Bounds on an excitation energy: 7 electrons in 5 orbitals of HOO···Cl···H with Cl 1.91 Å from O2 and 2.02 Å from H5

The reacting complex HOO···Cl···H, with Cl 1.91 Å from O2 and 2.02 Å from H5, in a straight line. It lies in the xy plane. We keep 7 electrons in 5 localized ROHF/6-31G orbitals of the doublet, and freeze the other 28. Filled in the mean field: 1 = σ(Cl–O2), 2 = pz(O2), 3 = p(Cl). Half filled: 4 = s(H5). Empty: 5 = σ*(Cl–O2).
H = Σ h_pq E_pq + ½ Σ (pq|rs) (E_pq E_rs − δ_qr E_ps), where E_pq = a†_p↑ a_q↑ + a†_p↓ a_q↓. It is defined by these rounded integrals, in millihartree, with h_pq = h_qp and (pq|rs) = (qp|rs) = (rs|pq). Any others are small, and are set to zero.
h11 = −3258, h22 = −3126, h33 = −2526, h44 = −1736, h55 = −2702, h13 = −4, h14 = −168, h15 = 212, h34 = 3, h35 = −1, h45 = 356
(11|11) = 566, (11|22) = 538, (11|33) = 375, (11|44) = 216, (11|55) = 505, (22|22) = 816, (22|33) = 253, (22|44) = 169, (22|55) = 480, (33|33) = 536, (33|44) = 249, (33|55) = 393, (44|44) = 578, (44|55) = 263, (55|55) = 490
(12|12) = 29, (13|13) = 16, (14|14) = 27, (15|15) = 168, (25|25) = 20, (34|34) = 3, (35|35) = 19, (45|45) = 53
(11|14) = 58, (11|15) = −68, (11|45) = −82, (22|14) = 93, (22|15) = −201, (22|45) = −104, (33|14) = −10, (33|15) = 107, (33|45) = −23, (44|14) = −53, (44|15) = 25, (44|45) = 103, (55|14) = 38, (55|15) = −35, (55|45) = −58
(12|24) = 8, (12|25) = −22, (13|34) = −4, (13|35) = 16, (14|15) = −51, (14|45) = −31, (15|45) = 35, (24|25) = −7, (34|35) = −4

How far is the second doublet level of one symmetry above the first, and what is that state made of? Answer with proved bounds. The answer is for this Hamiltonian, not the real molecule. The exact low levels and their states were computed first, by diagonalization. No proof relies on them, but they were used to pose the problem, and help to choose the symmetry, where to start, which bounds to try or keep and when to stop. A ket such as |22udu⟩ is the normalized, spin-adapted configuration with those occupations n1, n2, …, where u and d are single electrons that raise and lower the running spin by ½ (Condon–Shortley phases, creators in orbital order). Numbers are shown rounded, so 0.00 need not be exactly zero, and bounds are rounded outwards. Any number whose inputs aren't all shown comes from unrounded values, and a list of the lowest or largest may stop within a tie.

Setting up
Every term of H conserves the parity of n2. E₁ ≤ E₂ ≤ … are the levels of H on the 24 doublet configurations of 7 electrons with n2 even.
Measure energies from ⟨222u0|H|222u0⟩ = −11826. The mean field of |222u0⟩, F_pq = h_pq + Σ_r n_r [(pq|rr) − ½(pr|rq)], has F11 = −708.5, F22 = −588, F33 = −502.5, F44 = −209, F55 = 83.5, F14 = 25.5 and F45 = 51.5, with the rest at most 4 in size.
The lowest diagonal energies:
  |222u0⟩ at 0
  ⟨22udu|H|22udu⟩ = F55 − F33 − (33|55) + 1.5(34|34) + ½(35|35) = 83.5 + 502.5 − 393 + 1.5·3 + ½·19 = 207 (p(Cl) → σ*)
  ⟨22uud|H|22uud⟩ = F55 − F33 − (33|55) − ½(34|34) + 1.5(35|35) + (45|45) = 83.5 + 502.5 − 393 − ½·3 + 1.5·19 + 53 = 273
  |22u20⟩ at 335

A lower bound on E₅
Bounds on E₃, E₄, E₅ and E₆ were sought with six model spaces from a greedy search, and the one below was picked for a wide gap, favouring fewer states to follow. Another on E₅ reached β = 336 (computed), but the simpler proof is kept. Gershgorin's theorem, with positive weights w, comes from a square (w_g c_f ± w_f c_g)² in the amplitudes of each two coupled configurations. Outside a chosen model space, it puts H above the diagonal matrix G_f = H_ff − R_f/w_f, with R_f = Σ |H_fg| w_g over the others outside. If the model space has m configurations, then by min-max level m + 1 is at least the lowest row G_f.
Take |222u0⟩, |22u20⟩, |22udu⟩, |u22du⟩, |22uud⟩ and |2220u⟩ as the model space. To reach a target t, start at w = 1 and keep raising each weight to the first whole number above R_f/(H_ff − t).
Take the target t = 330, the best for the fold below of ten that were tried, each raised by bisection as far as limited weights allow. Four rows fall short, the worst needing 363/248.5 = 1.5 for |u22ud⟩, 442/256 = 1.7 for |u2220⟩ and 388/318 = 1.2 for |u2ud2⟩. The weights settle at 6 for |u22ud⟩ and |u2220⟩; 4 for |u2ud2⟩; 3 for |u2du2⟩, |22u02⟩, |u2d2u⟩ and |u2u2d⟩; 2 for 7 more; 1 elsewhere. For example:
  |u22ud⟩: 578.5 − (164.1·6 to |u2220⟩ + 62.5·2 to |022u2⟩ + 265 to 9 others)/6 = 349
  |u2220⟩: 586 − (164.1·6 to |u22ud⟩ + 111·2 to |0222u⟩ + 297 to 8 others)/6 = 335
Let i and j run over a model space, and on the span of the other configurations let H be at least a diagonal matrix with entries b_f > e. Completing the square in their amplitudes folds them into the effective Hamiltonian M_ij = H_ij − Σ_f H_if H_fj/(b_f − e) (Löwdin's partitioning). As H − e has no more negative eigenvalues than M − e, and M falls as e rises, level k is at least the lesser of e and M's k-th eigenvalue.
Fold into |222u0⟩, |22u20⟩, |22udu⟩, |u22du⟩, |22uud⟩ and |2220u⟩, with b_f = G_f and e = 300. This e is a round value near the best one, which was found numerically. The largest terms:
  |22u02⟩: couplings 0, 53, 30, 0, −43, 1; H_ff = 665, b_f − e = 54
  |u2220⟩: couplings 1, 4, 0, −167, 0, 31; H_ff = 586, b_f − e = 35
  |u22ud⟩: couplings 16, 0, 0, 100, 4, −43; H_ff = 578.5, b_f − e = 49
  |u2202⟩: couplings −35, 0, 0, 55, 0, 73; H_ff = 751, b_f − e = 108
  |u2ud2⟩: couplings 0, 43, 94, −0.87, −23, 0; H_ff = 648, b_f − e = 69
  |u2du2⟩: couplings 0, 25, −101, −0.50, −121, 0; H_ff = 650, b_f − e = 66
  |022u2⟩: couplings 168, 0, 0, 7.8, 0, 51; H_ff = 956, b_f − e = 110
Then:
  M11 = 0 − 168²/110 − 51²/112 − 20²/35 − … = −311
  M22 = 335 − 53²/54 − 168²/715 − 57²/105 − … = 149
  M33 = 207 − 101²/66 − 94²/69 − 30²/54 − … = −110
  M44 = 411.5 − 167²/35 − 100²/49 − 55²/108 − … = −639
  M46 = 103 + 167·31/35 + 100·43/49 − 55·73/108 + … = 310
M's lower triangle:
  |222u0⟩: −311.2
  |22u20⟩: −3, 149
  |22udu⟩: 0.5, −129, −110
  |u22du⟩: −24, 21, 3, −639
  |22uud⟩: −0.2, 256, −163, −10, −5.5
  |2220u⟩: −58, −4, 4, 310, 4, 199
Its lowest eigenvalues are −742, −318, −242, −140 and 308. So E₅ ≥ 300.

Trial states for E₁ and E₂
The eigenvalues θ₁ ≤ θ₂ ≤ … of H in a trial space of selected configurations (Ritz values) bound the levels from above. Their unit vectors φ_k, with the largest coefficient positive, have residuals r_k = (H − θ_k)φ_k outside that space. Select |222u0⟩, |22u20⟩, |22udu⟩, |u22du⟩, |22uud⟩ and |2220u⟩, and follow four states. Their matrix's lower triangle:
  |222u0⟩: 0
  |22u20⟩: −3, 335
  |22udu⟩: 0.71, −91.92, 207
  |u22du⟩: −35, 0, 4, 411.5
  |22uud⟩: 1.2, 149.42, −29.44, 0, 273
  |2220u⟩: 0, 0, 4.2, 102.5, 0, 345
Then θ = (−3.2, 128.45, 200.5, 272.0) and |r|² = (32500, 22000, 30300, 29800). Here φ₁ = 1.00|222u0⟩ + 0.09|u22du⟩ − 0.03|2220u⟩ + 0.01|22u20⟩ + …; φ₂ = 0.64|22u20⟩ − 0.55|22uud⟩ + 0.54|22udu⟩ − 0.02|222u0⟩ + …; φ₃ = 0.78|22udu⟩ + 0.61|22uud⟩ − 0.14|22u20⟩ − 0.02|2220u⟩ + …; φ₄ = 0.81|2220u⟩ − 0.58|u22du⟩ + 0.07|222u0⟩ + 0.01|22udu⟩ + …. Lehmann's bound is Temple's for m states at once. If level m + 1 is at least β > θ_m, then levels 1 to m are at least the eigenvalues, in order, of the matrix L_kl = θ_k δ_kl − r_k·r_l/√((β − θ_k)(β − θ_l)). With β = 300, L11 = −3.18 − 32500/303 = −110, L22 = 128.45 − 21980/171.55 = 0.3, L33 = 200.54 − 30340/99.46 = −105, L44 = 271.983 − 29820/28.017 = −792.4, L14 = −6150/√(303·28.017) = −66.7, L23 = 2220/√(171.55·99.46) = 17 and L24 = −717/√(171.55·28.017) = −10. The other entries are no larger than the last three. Its eigenvalues give E₁ ≥ −799, E₂ ≥ −108, E₃ ≥ −104 and E₄ ≥ 3. From here, aim for a window of at most 1 on E₂ − E₁.
Large residuals:
  |u2220⟩: H_ff = 586, r₁ = −15, r₂ = 3.4, r₃ = −0.64, r₄ = 0.58·167 + 0.81·31 + 0.074 + 0.0017·4 = 122
  |u22ud⟩: H_ff = 578.5, r₁ = 26, r₂ = −2.8, r₃ = 3.1, r₄ = −0.58·99.6 − 0.81·43 + 0.074·16 + 0.0082·4 = −91
  |u2ud2⟩: H_ff = 648, r₁ = 0.81, r₂ = 0.54·94 + 0.64·43 + 0.55·23 + 0.0069·0.87 = 91, r₃ = 53, r₄ = 1.5
  |u2du2⟩: H_ff = 650, r₁ = 1.8, r₂ = 28, r₃ = −0.78·101 − 0.61·121 − 0.14·25 + 0.0033·0.50 = −156, r₄ = −1.9
  |0222u⟩: H_ff = 1136, r₁ = 45, r₂ = −0.61, r₃ = 0.09, r₄ = 0.58·54 + 0.81·27 + 0.074·51 = 57
  |022u2⟩: H_ff = 956, r₁ = 0.995·168 − 0.026·51 + 0.090·7.8 = 167, r₂ = −3.0, r₃ = 0.46, r₄ = 49
This step's goal is to bring the window on E₁ below 0.46. Steps of up to six configurations were tried, but the best of each size falls short of that, so settle for a smaller one. Add all but |u2ud2⟩ and |0222u⟩, the best four of these for the windows on E₁ and E₂. Then θ = (−34.3, 124.5, 154.1, 162.3) and |r|² = (6790, 21700, 11900, 1250). With β = 300, L11 = −34.3 − 6790/334 = −54.6, L22 = 124.5 − 21700/175.5 = 1, L33 = 154.1 − 11930/145.9 = 72.3, L44 = 162.3 − 1250/138 = 153.2, L14 = 2700/√(334·138) = 12.6, L23 = 1980/√(175.5·145.9) = 12 and L24 = 1150/√(175.5·138) = 7.4. The other entries are no larger than the last three. Its eigenvalues give E₁ ≥ −55.4, E₂ ≥ −2, E₃ ≥ 74 and E₄ ≥ 154.4. Choosing by |r₄| gives θ = (−38.8, 128.2, 161.3, 200.6), |r|² = (1840, 21900, 397, 30300), E₁ ≥ −107.2, E₂ ≥ −44.3.
Large residuals:
  |22u02⟩: H_ff = 665, r₁ = 1.2, r₂ = −83, r₃ = −7.5, r₄ = 5.4
  |220u2⟩: H_ff = 664, r₁ = 16, r₂ = −0.21, r₃ = −0.61, r₄ = −3.7
  |u2202⟩: H_ff = 751, r₁ = −35, r₂ = 1.1, r₃ = −1.8, r₄ = 15
  |u2u2d⟩: H_ff = 902.5, r₁ = 0.99, r₂ = −59, r₃ = 16, r₄ = 3.7
  |u2d2u⟩: H_ff = 747.5, r₁ = 1.2, r₂ = −63, r₃ = −71, r₄ = 5.9
  |u2ud2⟩: H_ff = 648, r₁ = 0.20, r₂ = −69, r₃ = 81, r₄ = 0.20
  |0222u⟩: H_ff = 1136, r₁ = 71, r₂ = −0.45, r₃ = −1.4, r₄ = −29
  |02u22⟩: H_ff = 1326, r₁ = 1.8, r₂ = −52, r₃ = 9.0, r₄ = 2.6
This step's goal is to bring the window on E₂ below 0.46. Steps of fewer configurations were tried first, but the set picked at each size, by its own windows on E₁ and E₂, falls short of that, though another set would have met it. Add all but |220u2⟩ and |u2202⟩, the best six of these for the windows on E₁ and E₂. Then θ = (−38.783, 77.741, 132.071, 161.288) and |r|² = (1830, 45.9, 12.4, 299). With β = 300, L11 = −38.783 − 1830/339 = −44.2, L22 = 77.7411 − 45.9/222 = 77.534, L33 = 132.071 − 12.4/168 = 131.997, L44 = 161.2883 − 299/138.7 = 159.133, L13 = −80.3/√(339·168) = −0.34, L14 = 658/√(339·138.7) = 3.0 and L34 = 45.2/√(168·138.7) = 0.30. The other entries are no larger than the last three. Its eigenvalues give E₁ ≥ −44.3, E₂ ≥ 77.534, E₃ ≥ 131.994 and E₄ ≥ 159.18.
The largest |r| are 37 on |u2202⟩, 15 on |220u2⟩ and 14 on |202u2⟩. This step's goal is to bring the window on E₁ below 0.73. Of the cuts on |r| that were tried (30, 20 and 10), take the highest that meets the goal. Add all above 10, which takes the trial space from 16 to 19 configurations. Then θ = (−41.139, 77.734, 132.062, 160.849) and |r|² = (113, 40.9, 7.01, 55.6). With β = 300, L11 = −41.139 − 113.4/341 = −41.472, L22 = 77.7336 − 40.9/222 = 77.5494, L33 = 132.0623 − 7.01/168 = 132.021, L44 = 160.849 − 55.6/139 = 160.449, L14 = 21.6/√(341·139) = 0.099, L24 = 10.7/√(222·139) = 0.061 and L34 = 15.7/√(168·139) = 0.10. The other entries are no larger than the last three. Its eigenvalues give E₁ ≥ −41.473, E₂ ≥ 77.549, E₃ ≥ 132.020 and E₄ ≥ 160.449.

Result
E₂ lies in [77.549, 77.734] and E₁ lies in [−41.473, −41.139]. So the excitation energy, E₂ − E₁, is between 77.549 + 41.139 = 118.688 and 77.734 + 41.473 = 119.207, or in [3.229, 3.244] eV. Diagonalization gives E₂ − E₁ = 118.93 (computed).

The state of E₂
Here φ₁ = 0.97|222u0⟩ − 0.18|022u2⟩ + 0.10|u22du⟩ − 0.07|u22ud⟩ + …; φ₂ = 0.63|22u20⟩ − 0.55|22uud⟩ + 0.44|22udu⟩ − 0.22|u2ud2⟩ + …; φ₃ = 0.77|22udu⟩ + 0.51|22uud⟩ + 0.31|u2du2⟩ + 0.14|u2d2u⟩ + …; φ₄ = 0.64|u22du⟩ − 0.52|2220u⟩ + 0.43|u2220⟩ − 0.36|u22ud⟩ + …. As E₁ ≤ −41.139 and E₃ ≥ 132, every other level is at least 54.2 from θ₂. The part of φ₂ on those levels is then at most |r| over that distance, so φ₂ is within arcsin(6.40/54.27) = 0.12 radians of the true state. Angles obey the triangle inequality, so in the true state these configurations have the weights:
  |22u20⟩: cos²(arccos 0.626 ± 0.12), in [0.27, 0.52]
  |22uud⟩: cos²(arccos 0.5524 ± 0.12), in [0.20, 0.43]
  |22udu⟩: cos²(arccos 0.435 ± 0.12), in [0.10, 0.30]

A second case: 9 electrons in 6 orbitals of HOO···Cl···H with Cl 3.86 Å from O2 and 1.37 Å from H5

The reacting complex HOO···Cl···H, with Cl 3.86 Å from O2 and 1.37 Å from H5, in a straight line. It lies in the xy plane. We keep 9 electrons in 6 delocalized ROHF/6-31G orbitals of the doublet, named by their main parts, and freeze the other 26. Filled in the mean field: 1 = s(Cl) + σ(Cl–H5), 2 = s(Cl) − σ(Cl–H5), 3 = pz(O2), 4 = p(Cl). Half filled: 5 = p(O2). Empty: 6 = σ*(Cl–H5).
Now H has these integrals:
h11 = −3850, h22 = −3195, h33 = −2889, h44 = −3161, h55 = −2880, h66 = −2563, h12 = −93, h15 = 4, h16 = −251, h25 = 4, h26 = 309, h56 = −7
(11|11) = 566, (11|22) = 486, (11|33) = 130, (11|44) = 514, (11|55) = 132, (11|66) = 467, (22|22) = 495, (22|33) = 133, (22|44) = 433, (22|55) = 135, (22|66) = 477, (33|33) = 814, (33|44) = 134, (33|55) = 728, (33|66) = 118, (44|44) = 526, (44|55) = 136, (44|66) = 394, (55|55) = 805, (55|66) = 119, (66|66) = 548
(12|12) = 109, (14|14) = 105, (16|16) = 65, (24|24) = 28, (26|26) = 134, (35|35) = 40, (46|46) = 17
(11|12) = −5, (11|16) = 73, (11|25) = −3, (11|26) = −55, (22|16) = 2, (22|25) = −3, (22|26) = −13, (33|12) = 18, (33|16) = −2, (33|25) = 3, (33|26) = −22, (33|56) = 7, (44|12) = 35, (44|16) = 60, (44|25) = −3, (44|26) = −72, (55|12) = 18, (55|16) = −2, (55|25) = 4, (55|26) = −23, (55|56) = 7, (66|12) = −75, (66|16) = 5, (66|25) = −3, (66|26) = 76, (66|56) = −2
(12|16) = −18, (12|26) = −83, (14|24) = 25, (14|46) = 23, (16|26) = −39, (24|46) = −8

How far is the second doublet level of one symmetry above the first, and what is that state made of? Answer with proved bounds. Again the exact levels and states were used to pose the problem, and help to choose the symmetry, where to start, which bounds to try or keep and when to stop.

Setting up
Every term of H conserves the parity of n3 and of n4. E₁ ≤ E₂ ≤ … are the levels of H on the 28 doublet configurations of 9 electrons with n3 even and n4 even.
Measure energies from ⟨2222u0|H|2222u0⟩ = −17611. The mean field of |2222u0⟩ has F11 = −1106, F22 = −598, F33 = −573, F44 = −470, F55 = −255.5, F66 = 252 and F56 = 10.5, with the rest at most 4 in size.
The lowest diagonal energies:
  |2222u0⟩ at 0
  ⟨2u22du|H|2u22du⟩ = F66 − F22 − (22|66) + ½(26|26) = 252 + 598 − 477 + ½·134 = 440
  ⟨2u22ud|H|2u22ud⟩ = F66 − F22 − (22|66) + 1.5(26|26) = 252 + 598 − 477 + 1.5·134 = 574
  |2u2220⟩ at 610, |22220u⟩ at 791

A lower bound on E₃
Bounds on E₃, E₄, E₅ and E₆ were sought with four model spaces from a greedy search, and the one below was picked for a wide gap, favouring fewer states to follow.
Take |2222u0⟩ and |2u22du⟩ as the model space. Equal weights give:
  |2u22ud⟩: 574 − (110.2 to |2022u2⟩ + 74.5 to |ud22u2⟩ + 40 to |uu22d2⟩ + 108.4 to 7 others) = 240.9
  |2u2220⟩: 610 − (107 to |uu222d⟩ + 65 to |0u2222⟩ + 56 to |ud222u⟩ + 127 to 7 others) = 255
The other 24 rows are at least 445. So E₃ ≥ 240. No weights can lift every row above a configuration's second-order energy, the lowest root of t = H_ff − Σ H_fg²/(H_gg − t), since each neighbour g needs w_g ≥ |H_fg| w_f/(H_gg − t). The lowest root, for |2u22ud⟩, is t = 574 − 110²/(1103 − t) − 74²/(1662 − t) − 17²/(610 − t) − … = 538. The true limit for weights is 510 (computed), the lowest level outside the model space if every coupling is made negative.
Take the target t = 500, which bisection finds to be the highest multiple of 10 that weights of up to 99 reach. Four rows fall short, the worst needing 333/74 = 4.5 for |2u22ud⟩, 355/110 = 3.2 for |2u2220⟩ and 495/441 = 1.1 for |22202u⟩. The weights settle at 22 for |2u22ud⟩; 8 for |2u2220⟩; 7 for |2022u2⟩; 5 for |u222du⟩ and |u222ud⟩; 4 for |ud22u2⟩; 3 for |2220u2⟩; 2 for 6 more; 1 elsewhere. For example:
  |2u22ud⟩: 574 − (110·7 to |2022u2⟩ + 74.5·4 to |ud22u2⟩ + 551 to 8 others)/22 = 500
  |2u2220⟩: 610 − (17·22 to |2u22ud⟩ + 107·2 to |uu222d⟩ + 267 to 8 others)/8 = 503
So E₃ ≥ 500.

Trial states for E₁ and E₂
Select |2222u0⟩ and |2u22du⟩, and follow two states. Their matrix's lower triangle:
  |2222u0⟩: 0
  |2u22du⟩: −0.71, 440
Then θ = (0.0, 440.0) and |r|² = (25600, 28800). Here φ₁ = 1.00|2222u0⟩ + …; φ₂ = 1.00|2u22du⟩ + …. With β = 500, L11 = 0.0 − 25600/500 = −51, L22 = 440.001 − 28750/60.0 = −39 and L12 = 7310/√(500·60.0) = 42. Its eigenvalues give E₁ ≥ −88 and E₂ ≥ −3. From here, aim for a window of at most 5 on E₂ − E₁.
Large residuals:
  |2u22ud⟩: H_ff = 574, r₁ = −1.0, r₂ = 1.00·116 + 0.0016·1.2 = 116
  |2022u2⟩: H_ff = 1103, r₁ = 1.00·134 − 0.0016·64 = 134, r₂ = −64
  |u222ud⟩: H_ff = 988.5, r₁ = −0.05, r₂ = −1.00·34 = −34
  |u222du⟩: H_ff = 923.5, r₁ = 0.09, r₂ = 1.00·54.5 = 54.5
  |uu22d2⟩: H_ff = 1444, r₁ = 0.11, r₂ = 1.00·69 = 69
  |ud22u2⟩: H_ff = 1662, r₁ = 1.00·55 + 0.0016·43 = 55, r₂ = 43
This step's goal is to bring the window on E₂ below 2.3. Steps of up to six configurations were tried, but the best of each size falls short of that, so settle for a smaller one. Add all but |u222ud⟩ and |ud22u2⟩, the best four of these for the windows on E₁ and E₂. Then θ = (−16.4, 361.2) and |r|² = (8110, 1980). With β = 500, L11 = −16.39 − 8110/516 = −32.1, L22 = 361.21 − 1979/138.8 = 346.95 and L12 = 1377/√(516·138.8) = 5.1. Its eigenvalues give E₁ ≥ −32.2 and E₂ ≥ 347.0.
Large residuals:
  |2u2220⟩: H_ff = 610, r₁ = 0.76, r₂ = −17
  |u222ud⟩: H_ff = 988.5, r₁ = 12, r₂ = −38
  |ud22u2⟩: H_ff = 1662, r₁ = 71, r₂ = −7.0
  |0222u2⟩: H_ff = 2092, r₁ = 51, r₂ = −5.9
This step's goal is to bring the window on E₁ below 2.3. Steps of fewer configurations were tried first, but the set picked at each size, by its own windows on E₁ and E₂, falls short of that, though another set would have met it. Add |u222ud⟩, |ud22u2⟩ and |0222u2⟩, the best three of these for the windows on E₁ and E₂. Then θ = (−21.06, 358.83) and |r|² = (217, 450). With β = 500, L11 = −21.059 − 217/521 = −21.476, L22 = 358.831 − 450/141 = 355.64 and L12 = 105/√(521·141) = 0.39. Its eigenvalues give E₁ ≥ −21.48 and E₂ ≥ 355.64.

Result
E₂ lies in [355.64, 358.84] and E₁ lies in [−21.48, −21.05]. So the excitation energy, E₂ − E₁, is between 355.64 + 21.05 = 376.69 and 358.84 + 21.48 = 380.32, or in [10.25, 10.35] eV. Diagonalization gives E₂ − E₁ = 378.57 (computed).

The state of E₂
Here φ₁ = 0.99|2222u0⟩ − 0.12|2022u2⟩ − 0.05|ud22u2⟩ − 0.03|0222u2⟩ + …; φ₂ = 0.86|2u22du⟩ − 0.50|2u22ud⟩ − 0.11|u222du⟩ + 0.06|u222ud⟩ + …. As E₁ ≤ −21.05 and E₃ ≥ 500, every other level is at least 141 from θ₂. The part of φ₂ on those levels is then at most |r| over that distance, so φ₂ is within arcsin(21.2/141) = 0.16 radians of the true state. Angles obey the triangle inequality, so in the true state these configurations have the weights:
  |2u22du⟩: cos²(arccos 0.858 ± 0.16), in [0.58, 0.87]
  |2u22ud⟩: cos²(arccos 0.495 ± 0.16), in [0.12, 0.40]